Critical couplings of the well e^(−r) + 4e^(−4r), from Birman–Schwinger traces

In the continuum in three dimensions, H = −∇² − g v(r) (ħ = 1, mass ½), with v(r) = e^(−r) + 4e^(−4r). Bound states with ℓ = 0 appear at couplings g₁ < g₂ < …. Bound the first two from the sums Tₙ = Σⱼ gⱼ⁻ⁿ, then repeat for v multiplied by e^(−r) and for v multiplied by r.

Bounds are rounded outwards (lower ones down, upper ones up). Percentages come from the printed numbers.

At zero energy the reduced radial function obeys f″ = −g v f. Starting from f(∞) = 1, it is regular when the Jost function D(g) = f(0) vanishes. In f = Σ(−g)ⁿfₙ, with f₀ = 1, each fₙ₊₁ is v fₙ integrated twice from infinity. With D = Σ(−g)ⁿdₙ:

v f₀ = e^(−r) + 4e^(−4r)
f₁ = e^(−r) + e^(−4r)/4
d₁ = 1 + 1/4 = 5/4 = 1.25
v f₁ = e^(−2r) + 17e^(−5r)/4 + e^(−8r)
f₂ = e^(−2r)/4 + 17e^(−5r)/100 + e^(−8r)/64
d₂ = 1/4 + 17/100 + 1/64 = 697/1600 = 0.435625
v f₂ = e^(−3r)/4 + 117e^(−6r)/100 + 1113e^(−9r)/1600 + e^(−12r)/16
f₃ = e^(−3r)/36 + 13e^(−6r)/400 + 371e^(−9r)/43200 + e^(−12r)/2304
d₃ = 1/36 + 13/400 + 371/43200 + 1/2304 = 479/6912 ≈ 0.06929977
v f₃ = e^(−4r)/36 + 517e^(−7r)/3600 + 5987e^(−10r)/43200 + 6011e^(−13r)/172800 + e^(−16r)/576
f₄ = e^(−4r)/576 + 517e^(−7r)/176400 + 5987e^(−10r)/4320000 + 6011e^(−13r)/29203200 + e^(−16r)/147456
d₄ = 1/576 + 517/176400 + 5987/4320000 + 6011/29203200 + 1/147456 ≈ 0.006265445
d₅ ≈ 0.0003643602, d₆ ≈ 0.00001475595

Decimals are shown rounded, and later steps use unrounded values. D is the determinant Π(1 − g/gⱼ) of a positive kernel, so T₁ = d₁, T₂ = d₁T₁ − 2d₂, and so on by Newton's identities:

T₂ = 25/16 − 697/800 = 553/800 = 0.69125
T₃ = 553/640 − 697/1280 + 479/2304 = 1519/2880 ≈ 0.5274306
T₄ = 1519/2304 − 385441/1280000 + 2395/27648 − 14344929883/572382720000 ≈ 0.4197253
T₅ ≈ 0.3367882, T₆ ≈ 0.2707291

Positivity means Tₙ^(−1/n) < g₁ < Tₙ₋₁/Tₙ. By Bonferroni's inequalities, the first zero of D cut off at order n is a lower bound for odd n and an upper one for even n. A validated node count gives 1.24333792 < g₁ < 1.24333793, and brackets give each printed bound's relative error, from the middle of that interval.

n | Tₙ^(−1/n) | Tₙ₋₁/Tₙ | zero at order n
1 | 0.80 (36%) | none | 0.80 (36%)
2 | 1.202 (3.3%) | 1.81 (46%) | none
3 | 1.2376 (0.46%) | 1.311 (5.4%) | 1.215 (2.3%)
4 | 1.24239 (0.076%) | 1.257 (1.1%) | 1.2457 (0.19%)
5 | 1.24316 (0.014%) | 1.2463 (0.24%) | 1.24321 (0.010%)
6 | 1.243304 (0.0027%) | 1.24401 (0.054%) | 1.2433424 (0.00036%)

Four traces also define a 2×2 Ritz problem, (T₁ − gT₂)(T₃ − gT₄) = (T₂ − gT₃)², or g² − 13.39259g + 15.18234 = 0. Its roots G₁ ≈ 1.25038 and G₂ ≈ 12.142 give g₁ ≤ 1.2504, 1.9 times closer than T₃/T₄, and g₂ ≤ 12.15. Taking G₂⁻⁴ ≈ 0.0000460 out of T₄ raises that trace's bound from 1.242392 to g₁ ≥ 1.242426, which removes 3.6% of its error. Taking G₁⁻² ≈ 0.63961 out of T₂ gives g₂ ≥ 4.40, which is 17% below the node count's g₂ ≈ 5.3330.

For v multiplied by e^(−r):
v f₀ = e^(−2r) + 4e^(−5r)
f₁ = e^(−2r)/4 + 4e^(−5r)/25
d₁ = 1/4 + 4/25 = 41/100 = 0.41
v f₁ = e^(−4r)/4 + 29e^(−7r)/25 + 16e^(−10r)/25
f₂ = e^(−4r)/64 + 29e^(−7r)/1225 + 4e^(−10r)/625
d₂ = 1/64 + 29/1225 + 4/625 = 89569/1960000 ≈ 0.04569847
v f₂ = e^(−6r)/64 + 1689e^(−9r)/19600 + 3096e^(−12r)/30625 + 16e^(−15r)/625
f₃ = e^(−6r)/2304 + 563e^(−9r)/529200 + 43e^(−12r)/61250 + 16e^(−15r)/140625
d₃ = 1/2304 + 563/529200 + 43/61250 + 16/140625 ≈ 0.002313716
d₄ ≈ 0.00006646380
T₂ = 1681/10000 − 89569/980000 = 75169/980000 ≈ 0.07670306
T₃ = 3081929/98000000 − 3672329/196000000 + 12244187/1764000000 = 1238141/63000000 ≈ 0.01965303
T₄ ≈ 0.0080577430 − 0.0035052125 + 0.0009486237 − 0.0002658552 ≈ 0.005235299
Then g² − 41.70689g + 141.9143 = 0, so 3.7177 ≤ g₁ ≤ 3.738 and, from T₂, 13.9 ≤ g₂ ≤ 38.0.

For v multiplied by r:
v f₀ = r e^(−r) + 4r e^(−4r)
f₁ = (2 + r)e^(−r) + (1/8 + r/4)e^(−4r)
d₁ = 2 + 1/8 = 17/8 = 2.125
v f₁ = (2r + r²)e^(−2r) + (65r/8 + 17r²/4)e^(−5r) + (r/2 + r²)e^(−8r)
f₂ = (7/8 + r + r²/4)e^(−2r) + (427/2500 + 461r/1000 + 17r²/100)e^(−5r) + (7/2048 + r/64 + r²/64)e^(−8r)
d₂ = 7/8 + 427/2500 + 7/2048 = 1342999/1280000 ≈ 1.049218
d₃ ≈ 0.2257400, d₄ ≈ 0.02705336
T₂ = 289/64 − 1342999/640000 = 1547001/640000 ≈ 2.417189
T₃ = 26299017/5120000 − 22830983/10240000 + 15166263013/22394880000 ≈ 3.584159
T₄ ≈ 7.616337 − 2.536158 + 0.4796976 − 0.1082134 ≈ 5.451663
Then g² − 8.811863g + 5.349914 = 0, so 0.65444 ≤ g₁ ≤ 0.6560 and, from T₂, 3.27 ≤ g₂ ≤ 8.16.

In these two cases node counts give g₁ ≈ 3.7199 and 0.65457, and g₂ ≈ 16.892 and 3.8678, so g₂/g₁ goes from 4.29 to 4.54 and 5.91. Bargmann's 1/T₁ now falls short of g₁ by 34% and 28%, and T₂^(−1/2) by 2.9% and 1.7%.